Ground-state bootstrap of two coupled Kerr oscillators with three-photon driving

Bosonic modes a and b have, with no cut-off on the number of quanta,
  H = a†²a² + 2a†a − 0.25(a†³ + a³) + b†²b² + 2b†b − 0.25(b†³ + b³) − 2(a†b† + ab).
Bound its lowest eigenvalue E₀ on both sides.

Bounds, including derived ones, are rounded outwards (lower ones down, upper ones up). Widths and growth factors come from the printed numbers, and keep two significant digits.

H conserves a†a − b†b modulo 3. Means are taken in a ground state, averaged over all phase rotations that fix H, (a, b) → (b, a) and complex conjugation, so they are real. The equations of motion are
  [a, H] = 2a†a² − 0.75a†² + 2a − 2b†
  [b, H] = 2b†b² − 0.75b†² − 2a† + 2b
Stationarity, ⟨[O, H]⟩ = 0, gives
  O = ab: 2⟨a†a²b⟩ + 2⟨b†ab²⟩ − 0.75⟨b†a²⟩ − 0.75⟨b†²a⟩ − 2⟨a†a⟩ + 4⟨ab⟩ − 2⟨b†b⟩ − 2 = 0
  O = a³: 6⟨a†a⁴⟩ − 2.25⟨a†²a²⟩ + 12⟨a³⟩ − 6⟨b†a²⟩ − 4.5⟨a†a⟩ − 1.5 = 0
  O = b³: 6⟨b†b⁴⟩ − 2.25⟨b†²b²⟩ − 6⟨b†²a⟩ + 12⟨b³⟩ − 4.5⟨b†b⟩ − 1.5 = 0
No operator lowers the ground energy, so ⟨O†[H, O]⟩ ≥ 0:
  O = a: −2⟨a†²a²⟩ + 0.75⟨a³⟩ − 2⟨a†a⟩ + 2⟨ab⟩ ≥ 0
  O = a†: 2⟨a†²a²⟩ − 0.75⟨a³⟩ + 6⟨a†a⟩ − 2⟨ab⟩ + 2 ≥ 0
  O = a†a: 2.25⟨a³⟩ + 2⟨ab⟩ ≥ 0
  O = a†b: 2⟨a†²b†a²b⟩ − 2⟨a†b†²ab²⟩ − 0.75⟨b†a³b⟩ + 0.75⟨a†ab³⟩ + 2⟨a†a²b⟩ + 4⟨a†b†ab⟩ − 2⟨b†ab²⟩ − 2⟨b†²b²⟩ + 0.75⟨b³⟩ + 4⟨ab⟩ ≥ 0

For a short certificate, H equals −1.57 + Σ v†Gv, where the positive pivots of G's Gaussian elimination show that it is a sum of squares:
  v = (ab, b†b, a†a, 1), G = [0.9017, 0, 0, −0.7772; 0, 0.4186, −0.45085, 0.03675; 0, −0.45085, 0.4908, −0.042654; −0.7772, 0.03675, −0.042654, 0.700646], pivots ≈ 0.90, 0.42, 0.0052, 0.026
    v†Gv = 0.4908a†²a² + 0.4186b†²b² + 0.405492a†a − 0.7772(a†b† + ab) + 0.4921b†b + 0.700646
  v = (a², b, a†), G = [0.499673, −0.05793, −0.1467; −0.05793, 1.023, −0.5538; −0.1467, −0.5538, 0.3654], pivots ≈ 0.50, 1.0, 0.0017
    v†Gv = 0.499673a†²a² − 0.1467(a†³ + a³) − 0.05793(a†²b + b†a²) + 0.3654a†a − 0.5538(a†b† + ab) + 1.023b†b + 0.3654
  v = (b², a†², a, b†), G = [0.5814, 0, 0, −0.25; 0, 0.009527, −0.1033, 0.05793; 0, −0.1033, 1.191, −0.669; −0.25, 0.05793, −0.669, 0.4849], pivots ≈ 0.58, 0.0095, 0.071, 0.0016
    v†Gv = 0.009527a†²a² + 0.5814b†²b² − 0.1033(a†³ + a³) + 0.05793(a†²b + b†a²) − 0.25(b†³ + b³) + 1.229108a†a − 0.669(a†b† + ab) + 0.4849b†b + 0.503954
So E₀ ≥ −1.57.

By themselves, squares O†O with O above degree 2 add nothing, since their leading terms can't cancel. They count in the rows that impose both ⟨O†O⟩ ≥ 0 and ⟨O†[H, O]⟩ ≥ 0. The table has the least and greatest ⟨H⟩ that the constraints allow, for all O up to a degree, from exactly checked semidefinite duals. The width between them is relative to 1.19, the best upper bound's gain over the best coherent state, whose energy is about −0.013.

constraints | free moments | lower | upper | width | seconds
squares only | 8 | −1.438 | none | — | 0.03
both, degree 2 | 12 | −1.438 | −0.677 | 0.64 | 0.07
both, degree 3 | 29 | −1.20485 | −1.174 | 0.026 | 0.2
both, degree 4 | 52 | −1.20414802 | −1.2041450 | 2.5×10⁻⁶ | 0.8
both, degree 5 | 78 | −1.20414759 | −1.20414758 | 8.4×10⁻⁹ | 4

A trial state with 30 oscillator states a mode gives E₀ ≤ −1.20414758. With constraints left out at degree 4, each bound's distance from the opposite end of the best interval, [−1.20414759, −1.20414758], grows by the factor in brackets:

restriction | lower | upper
O above degree 2 only annihilates | −1.264 (×1.4×10⁵) | −0.880 (×1.3×10⁵)
O above degree 2 has at most one creation operator | −1.20450 (×800) | −1.2010 (×1200)
no O above degree 2 mixes modes | −1.2086 (×10000) | −1.062 (×55000)
⟨O†[H, O]⟩ ≥ 0 only to degree 3, stationarity kept | −1.2041535 (×13) | −1.204100 (×18)
⟨O†O⟩ only to degree 3 | −1.20442 (×620) | −1.1996 (×1800)

With ⟨H⟩ at most the trial state's energy, the constraints bound other means, beside uncertified values.

mean of | certified at degree 4 | an optimum with squares only
a†a | [0.31795, 0.31796] | 0.47
a†²a² | [0.12370, 0.12371] | 0.20
a†b† + ab | [1.23561, 1.23562] | 1.61
a†b†ab | [0.39540, 0.39541] | 0.67

The best coherent state, rounded to a = 0.4 and b = 0.4, gives E₀ ≤ −0.012. On the Fock states |0, 0⟩, |0, 3⟩, |1, 1⟩, |2, 2⟩, |3, 0⟩,
  H = [0, −0.25√6, −2, 0, −0.25√6; −0.25√6, 12, 0, 0, 0; −2, 0, 4, −4, 0; 0, 0, −4, 12, 0; −0.25√6, 0, 0, 0, 12],
and the vector (1, 0.05, 0.52, 0.16, 0.05) gives E₀ ≤ −1.09. The ratio ⟨a†²a²⟩/⟨a†a⟩² is in [1.2235, 1.2238], so the quanta are bunched. The covariance of a†a and b†b is positive, in [0.29430, 0.29432].